Laser alignment of 1,3-dioxole at 300 GW/cm²

Treat 1,3-dioxole (SMILES C1=COCO1) as a rigid rotor with polarizabilities 6.79, 7.1 and 4.93 Å³ along its principal axes of inertia a, b and c (B3LYP/def2-SVPD), in a linearly polarized, nonresonant laser. With no angular momentum about the polarization, a state is a function of the polarization's direction n = (x, y, z) in that frame. In GHz, with L = −i n×∇ on the unit sphere, rounded rotational constants, a coupling of 0.3163 per Å³·GW/cm² and an isotropic shift dropped,

H = 8.899 L_x² + 8.657 L_y² + 4.518 L_z² − 176x² − 206y².

Ignoring nuclear spin, bound the ground level E, the distance δ to the lowest level that is odd under n → −n, and the alignment ⟨y²⟩. All claims are about this model, not about experiment.

Bounds, including derived ones, are rounded outwards (lower ones down, upper ones up). Percentages come from the printed numbers.

Write X = x², Y = y² and Z = z², so that X + Y + Z = 1. Since ‖(iL_x − w·yz)ψ‖² ≥ 0, L_x² ≥ w(Z − Y) − w²YZ for any real w, and cyclically for the other axes. The choices w = (−4.11, 2.77, 1.92) give

8.899 L_x² ≥ −36.57489(Z − Y) − 150.3227979YZ,
8.657 L_y² ≥ 23.97989(X − Z) − 66.4242953ZX,
4.518 L_z² ≥ 8.67456(Y − X) − 16.6551552XY,

so H ≥ U ≈ −160.695X − 160.751Y − 60.555Z − 150.323YZ − 66.424ZX − 16.655XY. A quadratic on a triangle is lowest at a corner, or at a stationary point of an edge or of the inside. The corners give −160.695, −160.751 and −60.555, and the stationary points −164.929 at (0, 0.833, 0.167) and −164.886 at (0.498, 0.502, 0). Hence E ≥ −164.93, where the potential alone gives −206.

The table shows what each square is worth, with the other w's optimized again. If the w's add to zero, U is the local energy of the exponential of a quadratic form, as in Barta's method. Slack is the distance to the best upper bound below, −160.4870536, relative to the zero-point energy 45.5.

choice | bound | slack
all three free | −164.93 | 9.8%
sum zero: (−4.1, 2.43, 1.67) | −165.40 | 11%
without 8.899 L_x² | −189.7 | 64%
without 8.657 L_y² | −172.7 | 27%
without 4.518 L_z² | −170.24 | 21%

From above, |y|³ has ⟨y²⟩ = 7/9 and energy 13.417·9/5 − 206·7/9 − 176/9, so E ≤ −155.62, too high by 11% of the zero-point energy. To converge, keep the spherical harmonics of one parity up to degree J (Ritz's upper bound), and among the rest replace the potential by −206. That lowers H and leaves only degree J + 2 coupled, while higher degrees lie above 4.518(J + 4)(J + 5) − 206.

J (even, odd) | E | odd level | δ | time
0, 1 | [−200, −127] | [−173, −145] | [−46, 55] | 9 ms
2, 3 | [−162.7, −157.7] | [−158.84, −157.92] | [−1.2, 4.8] | 10 ms
4, 5 | [−160.510, −160.415] | [−158.544, −158.532] | [1.87, 1.98] | 10 ms
6, 7 | [−160.48717, −160.48643] | [−158.541688, −158.541631] | [1.94474, 1.94554] | 10 ms
8, 9 | [−160.4870561, −160.4870536] | [−158.54168100, −158.54168085] | [1.94537, 1.94538] | 20 ms

This passes the three squares at J = 2. Without the laser δ would be 13.175, so it is now 0.15 of that. E is concave in the coefficient 206 of −y², with slope −⟨y²⟩. It is at least −159.195 at 204 and −161.8 at 208, and at most −160.487 midway. So (−159.195 + 160.487)/2 ≤ ⟨y²⟩ ≤ (−160.487 + 161.8)/2, and the b axis of 1,3-dioxole has 0.646 ≤ ⟨y²⟩ ≤ 0.657. The last Ritz state has means (0.242, 0.651, 0.106) for (X, Y, Z), uncertified.

Gaps and ratios use the printed bounds unless stated. Intermediate decimals and uncertified values are each rounded from full precision.